A one-dimensional cluster A₄B₂ with contact forces

The real line holds four bosons A of mass 3 and two bosons B of mass 1. H = Σpᵢ²/2mᵢ + Σgᵢⱼδ(xᵢ − xⱼ) over 15 pairs (ħ = 1), where g(AA) = −1, g(AB) = −4 and g(BB) = −2. Is A₄B₂ stable, and where is the bottom E of its spectrum?

Decimal bounds, including those on the margin of stability, are rounded outwards (lower ones down, upper ones up). Percentages come from the printed bounds.

A pair of reduced mass μ has the cusp exp(−κ|x|), with κ = −μg: κ(AA) = 1 × 3/2 = 3/2, κ(AB) = 4 × 3/4 = 3 and κ(BB) = 2 × 1/2 = 1. So A₂ is bound at −½ × 3/2 × 1 = −3/4, AB is bound at −½ × 3 × 4 = −6 and B₂ is bound at −½ × 1 × 2 = −1.

Hall–Post: the internal kinetic energy is the sum of the pairs' relative ones with weights (mᵢ + mⱼ)/14, and each weight divides that pair's energy. That gives E ≥ −6 × (3/4)/(3/7) − 8 × 6/(2/7) − 1/(1/7) = −371/2 = −185.5000.

Barta: E is at least the least Hψ/ψ of any positive ψ. The product ψ of the 15 cusps cancels every δ, and decays in each gap at the rate a = Σκ of the pairs spanning it. With vᵢ = −∂ᵢ ln ψ/mᵢ, the nine orderings up to reflection have
ordering | a | v | Hψ/ψ = −Σ½mv² | probability, rounded to sum to 1
AAAABB | 21/2, 18, 45/2, 24, 13 | −7/2, −5/2, −3/2, −1/2, 11, 13 | −353/2 | 0.0829
AAABAB | 21/2, 18, 45/2, 35/2, 13 | −7/2, −5/2, −3/2, 5, 3/2, 13 | −263/2 | 0.1137
AAABBA | 21/2, 18, 45/2, 35/2, 21/2 | −7/2, −5/2, −3/2, 5, 7, 7/2 | −173/2 | 0.1408
AABAAB | 21/2, 18, 19, 35/2, 13 | −7/2, −5/2, −1, 1/2, 3/2, 13 | −233/2 | 0.1347
AABABA | 21/2, 18, 19, 35/2, 21/2 | −7/2, −5/2, −1, 1/2, 7, 7/2 | −143/2 | 0.1667
AABBAA | 21/2, 18, 19, 18, 21/2 | −7/2, −5/2, −1, 1, 5/2, 7/2 | −113/2 | 0.0811
ABAAAB | 21/2, 35/2, 19, 35/2, 13 | −7/2, −7, −1/2, 1/2, 3/2, 13 | −263/2 | 0.1385
ABAABA | 21/2, 35/2, 19, 35/2, 21/2 | −7/2, −7, −1/2, 1/2, 7, 7/2 | −173/2 | 0.0857
BAAAAB | 13, 35/2, 19, 35/2, 13 | −13, −3/2, −1/2, 1/2, 3/2, 13 | −353/2 | 0.0559
The least value, in AAAABB and BAAAAB, proves E ≥ −353/2 = −176.5000. The probabilities go as 1/Πa, halved for AABBAA, ABAABA and BAAAAB with no separate mirror image, and averaging with their unrounded values gives E ≤ −109.4534.

The v need not be a gradient. Squaring ∂ᵢ + mᵢvᵢ proves E ≥ −max Σ½mv² whenever the separation speeds of two neighbours, before and after their exchange, add up to at least −2g: 2 for AA, 8 for AB and 4 for BB. The optimum rounds to this, with v reversed and negated in mirror images.
ordering | v | Σ½mv²
AAAABB | −3.11, −2.11, −1.11, −0.11, 8.68, 10.68 | 117.755
AAABAB | −3.65, −2.65, −1.65, 3.77, 2.98, 11.2 | 117.7483
AAABBA | −4, −3, −2, 3.93, 5.93, 5.71 | 117.71105
AABAAB | −4.21, −3.21, −1.05, 1.53, 2.53, 11.12 | 117.53345
AABABA | −4.6, −3.6, −1.08, 0.99, 6.11, 5.52 | 117.605
AABBAA | −4.88, −3.88, −1, 1, 3.88, 4.88 | 117.6064
ABAAAB | −4.8, −5.8, 0.04, 1.04, 2.04, 10.81 | 117.67525
ABAABA | −5.21, −5.98, −0.5, 0.5, 5.98, 5.21 | 117.9427
BAAAAB | −10.5, −1.5, −0.5, 0.5, 1.5, 10.5 | 117.75
In ABAAAB, for instance, AB has −1 + 9 = 8 with BAAAAB, BA has 5.84 + 2.16 = 8 with AABAAB, AA has 2 × 1 = 2 and AB has 8.77 − 0.77 = 8 with ABAABA. Hence E ≥ −117.9427.

For an upper bound, let the rate in a gap depend freely on the two groups that it separates: a = 13 for A–A₃B₂, 11.3 for B–A₄B, 20.7 for A₂–A₂B₂, 18.9 for AB–A₃B, 20.9 for B₂–A₄, 23.4 for A₃–AB₂ and 21.5 for A₂B–A₂B.
ordering | probability, rounded to sum to 1 | v | Σ½mv² | contacts Σga
AAAABB | 0.1184 | −13/3, −77/30, −0.9, 5/6, 9.6, 11.3 | 150.2 | −13 − 20.7 − 23.4 − 83.6 − 22.6 = −163.3
AAABAB | 0.1310 | −13/3, −77/30, −0.9, 4.5, 38/15, 11.3 | 122.9 | −13 − 20.7 − 93.6 − 75.6 − 45.2 = −248.1
AAABBA | 0.1138 | −13/3, −77/30, −0.9, 4.5, 5.9, 13/3 | 94.96 | −13 − 20.7 − 93.6 − 37.8 − 52 = −217.1
AABAAB | 0.1425 | −13/3, −77/30, −0.8, 13/15, 38/15, 11.3 | 113.0 | −13 − 82.8 − 86 − 18.9 − 45.2 = −245.9
AABABA | 0.1239 | −13/3, −77/30, −0.8, 13/15, 5.9, 13/3 | 85.07 | −13 − 82.8 − 86 − 75.6 − 52 = −309.4
AABBAA | 0.0566 | −13/3, −77/30, −0.8, 0.8, 77/30, 13/3 | 76.74 | −13 − 82.8 − 43 − 82.8 − 13 = −234.6
ABAAAB | 0.1561 | −13/3, −5.9, −13/15, 13/15, 38/15, 11.3 | 121.3 | −52 − 75.6 − 21.5 − 18.9 − 45.2 = −213.2
ABAABA | 0.0679 | −13/3, −5.9, −13/15, 13/15, 5.9, 13/3 | 93.40 | −52 − 75.6 − 21.5 − 75.6 − 52 = −276.7
BAAAAB | 0.0898 | −11.3, −38/15, −13/15, 13/15, 38/15, 11.3 | 149.2 | −45.2 − 18.9 − 21.5 − 18.9 − 45.2 = −149.7
The unrounded entries give E ≤ −114.3558, and sums of 3, 8 and 24 such functions, which lack in–out correlation between identical particles, give −114.6056, −114.8422 and −115.0012 (1.2 s).

Against E ≤ −115.0012, relative gaps are 61% for Hall–Post, 53% for Barta and 2.3% for the unrounded v, whose bound is −117.6935 (30 ms). Uncertified, the optimum's multipliers (and the trial state) give probability 0.161 (0.160) to ABAAAB, 0.146 (0.142) to AABAAB and 0.143 (0.132) to AAABAB, the trial state's three likeliest orderings, while ⟨δ⟩ is 5.58 (5.87) for AA, 6.00 (5.78) for AB and 4.90 (4.75) for BB.

The same bound on the fragments gives thresholds of at least −74.3655 for A + A₃B₂, at least −54.4607 for B + A₄B, at least −41.3258 for A₂ + A₂B₂, at least −38.8066 for AB + A₃B, at least −33.7068 for A₂B + A₂B, −19 for A₃ + AB₂ and −17/2 for B₂ + A₄. So A₄B₂ is stable, by at least 40.6357, or about 35% of |E|.